How a Zeeman field on F polarizes the rest of fluoramine

Fluoramine, NH₂F, has the mirror plane yz, with z pointing from N to F and the NH₂ bisector tilted by ω from −z towards +y. It has N–H = 1.03 Å, N–F = 1.42 Å, ∠HNH = 104° and ω = 70°. Ĥ is the Coulomb Hamiltonian of 14 electrons (4 more are frozen) in 10 orbitals: 3a′² 4a′² 1a″² 5a′² 6a′² 2a″² 7a′² of Hartree–Fock (RHF) in cc-pVDZ, and the 3 virtual combinations closest to the STO-3G space. Its rounded integrals define a finite-basis problem, not the continuum one. Energies are in Eh, with totals counted from E(RHF) = −154.971 Eh. The Fock levels are 3a′ −1.593 (84% on F), 4a′ −1.127 (57% on N), 1a″ −0.731 (40% on N), 5a′ −0.692 (66% on F), 6a′ −0.649 (74% on F), 2a″ −0.576 (63% on F), 7a′ −0.462 (75% on N), 8a′ 0.375 (63% on N), 9a′ 0.544 (60% on H) and 3a″ 0.562 (58% on H). Percentages are uncertified weights of orbitals on sets of like atoms and, below, of vectors in excitations i → a of the RHF determinant (only the largest are listed).

ψ is the lowest of 2528 ¹A′ states (in Cs), with energy E₀. Let O_b be the valence spin S_z on atom b, in Löwdin-orthogonalized projections of the valence STO-3G functions. Adding −εO_a to Ĥ, where a is F, changes ⟨O_b⟩ by εR_b to first order. Bound R_b, first when b is one of the H atoms, 2 bonds away. Bounds are rounded outwards. Widths are taken from the printed bounds; other table entries, intermediate steps and diagnostics use unrounded values.

As an exception, the self-response's ratio to the uncoupled one comes from the printed numbers. Its range is rounded outwards.

R_b = 2⟨f|K⁻¹|g⟩, where K = Ĥ − E₀, and f and g are O_aψ and O_bψ, both triplets. An untimed diagonalization, then verified, supplies ψ and the gap in K ⪰ Δ for each symmetry in which f has a part:
symmetry | states | lowest state | Δ | f consists of | ‖f‖ | ‖g‖ | ⟨f, g⟩
³A′ | 3444 | 91% 7a′ → 8a′ | 0.276 | 42% 6a′ → 8a′ and 28% 5a′ → 8a′ | 0.3926 | 0.2718 | 0.0018

For any x and y, with residuals r = f − Kx and s = g − Ky, J = ⟨f, y⟩ + ⟨x, s⟩ is off by ⟨r|K⁻¹|s⟩. As ‖2K⁻¹ − 1/Δ‖ ≤ 1/Δ, R_b lies in 2J + (⟨r, s⟩ ± ‖r‖‖s‖)/Δ (Barnsley–Robinson). With x = y = 0 this is (0.001782 ± 0.3926×0.2718)/0.276 ≈ [−0.39, 0.40]. Taking x = f/ω, with f's mean excitation energy ω = 0.572, and y likewise, gives 0.0104 + (0.0002048 ± 0.2294×0.09166)/0.276 ≈ [−0.07, 0.09]. Later rows make J stationary in larger spaces: the span of O_cψ over all atoms c, or excitations of the determinant. Widths are relative to the uncertified R_b = 0.0137.
x and y | dimension | ms | 2J | centre shift | ± | R_b | relative width | R_a
x = y = 0 | 0 | 43 | 0 | 0.006 | 0.387 | [−0.39, 0.40] | 5770% | [0.00, 1.12]
x ∝ f, y ∝ g | 1 | 73 | 0.01 | 0.001 | 0.076 | [−0.07, 0.09] | 1170% | [0.53, 0.92]
span of all O_cψ | 2 | 67 | 0.01 | 0.003 | 0.076 | [−0.07, 0.09] | 1170% | [0.53, 0.92]
singles | 12 | 250 | 0.009 | 0.016 | 0.194 | [−0.17, 0.22] | 2850% | [0.55, 1.18]
up to doubles | 145 | 220 | 0.008 | 0.02 | 0.179 | [−0.16, 0.21] | 2700% | [0.57, 1.12]
up to triples | 805 | 140 | 0.0136 | 0.0008 | 0.0074 | [0.006, 0.022] | 117% | [0.644, 0.667]
up to quadruples | 2086 | 440 | 0.01357 | 0.00086 | 0.00448 | [0.0099, 0.0190] | 66% | [0.645, 0.658]
up to quintuples | 3154 | 1100 | 0.0136899 | 0.0000006 | 0.0000101 | [0.013680, 0.013701] | 0.15% | [0.646736, 0.646775]

The 2 vectors made from the correlated ψ give an interval 2.3 times narrower than the 145 excitations of the determinant.

For all atoms, beside the uncertified sum over uncoupled RHF orbitals:
b | bonds from F | ⟨f, g⟩ | uncoupled | x ∝ f, y ∝ g | span of all O_cψ | up to quintuples | first of all the trial spaces to fix the sign
F | 0 | 0.1542 | 0.202 | [0.53, 0.92] | [0.53, 0.92] | [0.646736, 0.646775] | x ∝ f, y ∝ g
N | 1 | −0.1577 | −0.195 | [−0.98, −0.48] | [−1.01, −0.50] | [−0.674166, −0.674107] | x ∝ f, y ∝ g
H (×2) | 2 | 0.0018 | −0.004 | [−0.07, 0.09] | [−0.07, 0.09] | [0.013680, 0.013701] | up to triples

The signs provably alternate with the number of bonds. The uncoupled estimate has the wrong sign at the H 2 bonds away. By the best bounds on R_a, the self-response is 3.20 to 3.21 times the uncoupled one.